Bounds from concavity in the extended Hubbard model of polydendralene

An infinite chain of C2H2 units is modelled by one π orbital on each of the sites A, B (carbon). Each cell's bonds, with the far end's cell offset in brackets, are of two types:
  α: A–B, with t = 2.6
  β: A–A(1), with t = 2.2
Coordination numbers are 3 for A, and 1 for B.

  H = Σ_bonds [−t T_ij + V q_i q_j] + Σ_sites (U/2) q_i²,

with T_ij = Σ_σ (c†_iσ c_jσ + h.c.) and q_i = n_i − 1. Here V = 1 and U = 5. Energies are in eV. There is n = 1 electron per site, and e is the ground-state energy per site. What do energy bounds at other values of V prove about w = ⟨∂H/∂V⟩ per site, in any ground state at V = 1?

Bounds on e and w are rounded outwards (lower ones down, upper ones up). Gaps come from the printed numbers.

Here w = 0.5⟨q_i q_j on α bonds⟩ + 0.5⟨q_i q_j on β bonds⟩, averaged over equivalent terms. The ground state at V = 1 is a trial state at any other V, so e(V) ≤ e(1) + (V − 1)w. A lower bound at a larger V therefore limits w from below, and one at a smaller V from above.

Lower bounds come from Anderson's argument. In a symmetry-averaged state equivalent terms have equal means, so one cell of H has the same mean as any cluster operator h with the same total coefficient for each type of term. That mean is at least the lowest level of h over all particle numbers. The coefficients are optimized on the sites A0 A1 B1 A2, and then on A0 A1 B1 A2 B2 A3 B3 A4, there with T_ij and S_i·S_j allowed on further pairs (S_i the spin at i), in 8 s a point. Sites are named by position, so B1 is site B of cell 1. Upper bounds are from matrix-product states of bond dimension up to 56. The gap between the two is given relative to the energy that the upper bound gains over uncorrelated sites, filled at random so as to minimize just the on-site terms. These have energy 0.

At V = 1, with sites numbered from 1 as listed, the coefficients on four sites round to
  h = −2.6 T_23 − 2.2(T_12 + T_24)/2 + 0.03(q_1² + q_4²)/2 + 2.47 q_2² + 2.5 q_3² + q_2 q_3 + (q_1 q_2 + q_2 q_4)/2.
With 0, 1, 2, … electrons the lowest levels are about 7.00, 0.14, −4.24, −4.389, −4.389, −4.389, −4.24, 0.14, 7.00. The proved minimum gives e ≥ −4.3891/2 ≥ −2.1946. A separate certificate, not shown, has less rounded coefficients, and its own minimum over all particle numbers gives −2.1944.

At V = 2, the coefficients on four sites round to
  h = −2.6 T_23 − 2.2(T_12 + T_24)/2 + 0.13(q_1² + q_4²)/2 + 2.37 q_2² + 2.5 q_3² + 2 q_2 q_3 + 2(q_1 q_2 + q_2 q_4)/2.
The levels are about 9.00, 0.58, −4.67, −4.744, −4.743, −4.744, −4.67, 0.58, 9.00. The proved minimum gives e ≥ −4.7439/2 ≥ −2.3720. A separate certificate with less rounded coefficients gives −2.3719.

The table's other lower bounds, including all those on 8 sites, come from separate certificates that are not shown. Unless stated otherwise, what follows uses the better lower bound in each row.
V | lower bound, 4 sites | lower bound, 8 sites | upper bound | gap
0 | −2.0439 | −2.0012 | – | –
0.25 | −2.0795 | −2.0362 | – | –
0.5 | −2.1163 | −2.0726 | −2.0684 | 0.20%
0.75 | −2.1546 | −2.1106 | – | –
1 | −2.1944 | −2.1501 | −2.1460 | 0.19%
1.5 | −2.2792 | −2.2346 | – | –
2 | −2.3719 | −2.3280 | −2.3237 | 0.19%
3 | −2.6194 | −2.5539 | – | –
4 | −3.0106 | −2.8829 | – | –

The chords from V = 1 are:
  to 0: w ≤ (−2.1460 + 2.0012) ≤ −0.144
  to 0.25: w ≤ (−2.1460 + 2.0362)/0.75 ≤ −0.146
  to 0.5: w ≤ (−2.1460 + 2.0726)/0.5 ≤ −0.146
  to 0.75: w ≤ (−2.1460 + 2.1106)/0.25 ≤ −0.141
  to 1.5: w ≥ (−2.2346 + 2.1460)/0.5 ≥ −0.178
  to 2: w ≥ (−2.3280 + 2.1460) ≥ −0.182
  to 3: w ≥ (−2.5539 + 2.1460)/2 ≥ −0.204
  to 4: w ≥ (−2.8829 + 2.1460)/3 ≥ −0.246
So −0.178 ≤ w ≤ −0.146, from V = 1.5 and 0.5. The trial state has −0.162 (uncertified). With four sites the range is −0.226 to −0.102. The short chord to 0.75 is not the best, and over so small a step the gap 0.0041 amounts to 0.016 in w.

At V = 0.5 the best chords go to 1 and 0: w ≥ (−2.1501 + 2.0684)/0.5 ≥ −0.164 and w ≤ (−2.0684 + 2.0012)/0.5 ≤ −0.134, against −0.149 in the trial state.
At V = 2 the best chords go to 3 and 1.5: w ≥ (−2.5539 + 2.3237) ≥ −0.231 and w ≤ (−2.3237 + 2.2346)/0.5 ≤ −0.178, against −0.196 in the trial state.
Thus w falls by at least 0.014 from V = 0.5 to 2. Concavity also fills in the table: e(1.25) is at least the average of −2.1501 and −2.2346, so at least −2.1924, and at most −2.1460 + 0.25 × (−0.146) ≤ −2.1825 eV.